Weighted clusters for the spin-1 Heisenberg model on a 1/4-depleted diamond lattice, J = (1, 0.5, 0.2)

Spins 1 sit on an infinite diamond lattice with 1/4 of its sites removed. Its 3D cell has six sites (A1, A2, B1 to B4), and B4(0,0,1) is B4 shifted by (0,0,1) cells. Each cell's ten bonds form three symmetry classes:
class 1, J₁ = 1: A1–B1, A1–B2, A2–B3, A2–B4 (making three-site paths)
class 2, J₂ = 0.5: B1–B4(0,0,1), B1–B4(1,0,1), B2–B3(0,−1,0), B2–B3(1,−1,0) (making chains)
class 3, J₃ = 0.2: A1–A2, A1–A2(1,0,0) (making chains)
H = Σ J Sᵢ·Sⱼ counts each bond once, with ħ = 1. Bound the ground-state energy per site, e.

Bounds are rounded outwards (lower ones down, upper ones up). Gaps and percentages come from the printed numbers.

Let c₁, c₂, c₃ be the means of ⟨S·S⟩ over each class. Then e = (2/3)c₁ + (1/3)c₂ + (1/15)c₃. Adding angular momenta shows 2c₁ ≥ −3 on a two-arm star (A1, B1, B2), 2c₁ + c₃ ≥ −4 on a three-arm star (A1, A2, B1, B2) and c₁ + 2c₂ ≥ −4 on a three-arm star (B1, A1, B4(0,0,1), B4(1,0,1)). Multiplying by 11/60, 1/15 and 1/6 and summing gives e ≥ −1.4834.

Any state bounds e from above. These repeat a unit along the given cell vectors, perhaps with commuting or disjoint gates on top, so that interval arithmetic can evaluate them on the infinite lattice.
optimized unit | repeated by | e ≤
six unentangled spins | (1,0,0) (0,1,0) (0,0,1) | −1.0666
six spins with 10 commuting gates exp(−iθSᶻSᶻ), one a bond, in local axes | (1,0,0) (0,1,0) (0,0,1) | −1.2848
two 9-site clusters | (1,0,0) (0,1,2) (0,1,−1) | −1.2859
two 9-site clusters joined by six 3-site gates | (2,1,0) (1,0,1) (0,1,1) | −1.3193

For Anderson's cluster bound, spread one cell's total couplings, 4 for c₁, 2 for c₂ and 0.4 for c₃, over the matching terms in a cluster, to make an operator W. Averaged over its symmetry copies, ⟨W⟩ = 6e in the ground state, so e ≥ λ/6 for its lowest eigenvalue λ. The weights can be tuned, and other terms added with weights that cancel over equivalent places, since neither changes that average. These are four of 25 clusters tried with tuned weights, each the best trade-off of bound and simplicity in its size range, except III, picked as a weaker contrast:
I, A1 with its four neighbours and two further sites: A1, B1, B2, A2, A2(1,0,0), B3(0,−1,0), B3(1,−1,0)
II, B1 with its three neighbours and four further sites: B1, A1, B2, B4(0,0,1), B4(1,0,1), A2(0,0,1), A2(1,0,1), A1(0,0,1)
III, a hexagon with two of its nine neighbours: A1, A2, B3, B2(0,1,0), B3(1,0,0), A2(1,0,0), B1, B2
IV, A1 with its four neighbours and four further sites: A1, A2, A2(1,0,0), B1, B2, B3(0,−1,0), B4(0,0,1), B3(1,−1,0), B4(1,0,1)

The table has certified lower bounds on e, with the number of free weights in brackets. The gap is from a row's best bound to the best trial state's energy, relative to that energy's magnitude, 1.3193.
cluster | sites | bonds by class | equal weights | tuned weights | added pair terms | added four-site terms | gap | seconds
I | 7 | 2+2+2 | −1.4558 | −1.4358 (1) | −1.4347 (4) | −1.4347 (7) | 8.7% | 0.3
II | 8 | 4+2+2 | −1.5035 | −1.4631 (2) | −1.4569 (6) | none free | 10% | 0.7
III | 8 | 4+2+2 | −1.5039 | −1.4989 (2) | −1.4816 (8) | −1.4816 (11) | 12% | 0.8
IV | 9 | 2+4+2 | −1.4050 | none free | none free | not run | 6.5% | 0.3
The 7 sites of I beat the 8 of III by 0.0469.

Number the sites of IV from 1 to 9. Equal weights put 2 for c₁ on 1–4, 1–5; 0.5 for c₂ on 4–7, 4–9, 5–6, 5–8; 0.2 for c₃ on 1–2, 1–3. For total Sᶻ = 0, 1, 2, 3, 4, W's lowest levels are −8.4294, −8.4294, −8.3650, −8.2639, −8.1196, and no other sector goes below the least of them. Interval Cholesky factorization proves W ≥ −8.4295, so e ≥ −1.4050.

So −1.4050 ≤ e ≤ −1.3193, which is 0.2527 to 0.3384 below the unentangled state's −1.0666. Quantum Monte Carlo on 768 sites at temperature 1/20 gives an uncertified −1.3319 ± 0.0003, 85% of the way from the lower bound to the upper.
uncertified mean | optimum of cluster IV | best trial state | difference × coefficient in e
c₁ | −1.4305 | −1.3918 | 0.0258
c₂ | −1.1796 | −1.0389 | 0.0469
c₃ | −0.8712 | −0.6771 | 0.0129
The last column adds up to 0.0856, which differs from cluster IV's gap of 0.0857 owing to rounding.

Retuning cluster I, without added terms, at other values of J₃ gives these bounds, beside its uncertified means:
J₃ | e ≥ | c₁ | c₂ | c₃
−0.4 | −1.4726 | −1.44 | −1.23 | 0.76
−0.2 | −1.4249 | −1.46 | −1.22 | 0.65
0 | −1.3884 | −1.48 | −1.20 | −0.12
0.4 | −1.4937 | −1.42 | −1.27 | −0.93
0.6 | −1.5588 | −1.39 | −1.29 | −1.02
1 | −1.7031 | −1.32 | −1.32 | −1.14
Used as a trial state at another J₃, the original ground state has energy e + ((1/3)c₃)(J₃ − 0.2), which can't be below that row's bound. Since e ≤ −1.3193, J₃ = 1 gives c₃ ≥ (−1.7031 + 1.3193)/(4/15) ≥ −1.440 and J₃ = −0.4 gives c₃ ≤ (−1.4726 + 1.3193)/(−0.2) ≤ 0.767.